Lower bounds from spin-reflection positivity for an 11-site piece of the square lattice in the Hubbard model

The sites, with one orbital each, lie on a square grid:

 1   2   3   4
 5   6   7   8
     9  10  11

The 15 nearest-neighbour bonds are 1–2–3–4, 5–6–7–8, 9–10–11, 1–5, 2–6, 3–7, 4–8, 6–9, 7–10 and 8–11. The Hamiltonian is H = −t Σ hᵢⱼ + U Σ nᵢ↑nᵢ↓, where hᵢⱼ = Σσ (c†ᵢσ cⱼσ + h.c.) hops along a bond. Here t = 1 and U = 3, so energies are in units of t.

E(M) is the lowest energy of this finite lattice model with 11 electrons and Sᶻ = M, that is, with total spin at least M. We certify these energies and the spin gap.

Bounds are rounded outwards (lower ones down, upper ones up), unless marked ≈. Differences and percentages come from the printed numbers.

Sites 2, 4, 5, 7, 9 and 11 form one sublattice, against five in the other, and we start from half the difference, M = 1/2. Exchange particles and holes for the down spins, with a sign on one sublattice. A state becomes a 462×462 matrix W, indexed by the occupations a of six up electrons and b of six down holes. H acts as L(W) = TW + WT + D∘W, where T is the spinless hopping, ∘ multiplies entries, and D(a, b) = 18 − 3a·b. The cross term is minus a Gram matrix.

Replacing a Hermitian W by |W| can't raise that term and changes no other, so some lowest state has W₀ ⪰ 0 (Lieb). If W ≻ 0 and L(W) ⪰ eW, then E(1/2) tr(W₀W) = tr(W₀L(W)) ≥ e tr(W₀W). This matrix form of Barta's bound needs only 462×462 factorizations for 213,444 amplitudes. The one-electron levels are ±2.948, ±1.891, ±1.450, ±0.742, ±0.289 and 0. W = 1 has L(W) = 2T, so the lowest six give e ≈ 2×(−7.320) = −14.640. The best determinant found gives −7.69911 and a converged Lanczos vector −8.45824. Errors below are measured from the latter, as shares of the correlation energy between the two, 0.75913.

The matrix exp(−βT) is a projected spin-density-wave state, and multiplying its entries by exp(−gD), a Gutzwiller factor, keeps it positive. With tr W² = 1 and δ = 10⁻⁷ added to the diagonal, the largest e and the Rayleigh quotient bracket E(1/2) (a dash is below −100):

β | g = 0 | g = 0.05 | g = 0.1 | g = 0.2 | g = 0.3
0.3 | [−10.5, −6.5] | [−10.9, −6.0] | [−11.2, −5.5] | [−11.9, −4.4] | [−12.5, −3.4]
0.5 | [−18.1, −7.68] | [−9.7, −7.52] | [−10.0, −7.1] | [−10.8, −6.2] | [−11.5, −5.0]
0.7 | [−67, −7.87] | [−15.7, −8.00] | [−9.31, −7.91] | [−10.1, −7.2] | [−10.9, −6.0]
1.5 | [–, −7.2] | [−46, −7.88] | [−17.6, −8.22] | [−10.6, −8.22] | [−10.4, −7.47]
3 | [–, −6.8] | [−60, −7.51] | [−31, −7.96] | [−21, −8.19] | [−17.5, −7.67]
10 | [–, −6.6] | [–, −7.3] | [–, −7.76] | [−89, −8.03] | [−61, −7.59]

The best lower bound here, at β = 0.7 and g = 0.1, errs by 112%, and the best upper bound, at β = 1.5 and g = 0.1, by 31%. The latter state's own lower bound is worse than that of W = 1. Lanczos vectors grown from W = 1 needn't be positive, so δ is tuned for their lower bounds.

steps | least eigenvalue of W | δ | E(1/2) ≥ | error | E(1/2) ≤ | error
4 | −0.02 | 0.1 | −11.09 | 347% | −7.369 | 143%
8 | −0.005 | 0.03 | −9.42 | 127% | −8.318 | 18%
12 | −0.001 | 0.01 | −9.84 | 182% | −8.421 | 4.9%
16 | −8×10⁻⁴ | 0.003 | −9.25 | 104% | −8.446 | 1.6%
24 | 2×10⁻⁵ | 0.001 | −8.62 | 21% | −8.45804 | 0.026%
32 | 6×10⁻⁵ | 10⁻⁴ | −8.481 | 3.0% | −8.45823 | 0.0013%

After 109 Lanczos steps, W's eigenvalues begin 0.761, 0.311, 0.249, 0.174 and 0.161. With δ = 10⁻⁷ it proves −8.45826 ≤ E(1/2) ≤ −8.45824, in 2.2 s. Other sectors go the same way.

M | size of W | free electrons | E(M) ≥ | E(M) ≤ | E(M) − E(M − 1)
1/2 | 462 | −14.640 | −8.4583 | −8.4582 | –
3/2 | 330 | −14.062 | −8.0905 | −8.0904 | [0.3677, 0.3679]
5/2 | 165 | −12.578 | −7.2572 | −7.2571 | [0.8332, 0.8334]
7/2 | 55 | −9.678 | −5.6771 | −5.6770 | [1.5800, 1.5802]
9/2 | 11 | −5.896 | −3.5503 | −3.5502 | [2.1267, 2.1269]
11/2 | 1 | 0.000 | 0.0000 | 0.0000 | [3.5502, 3.5503]

So the ground state is a doublet, and the lowest state of higher spin is 0.3677 to 0.3679 above it, against 0.578 for free electrons.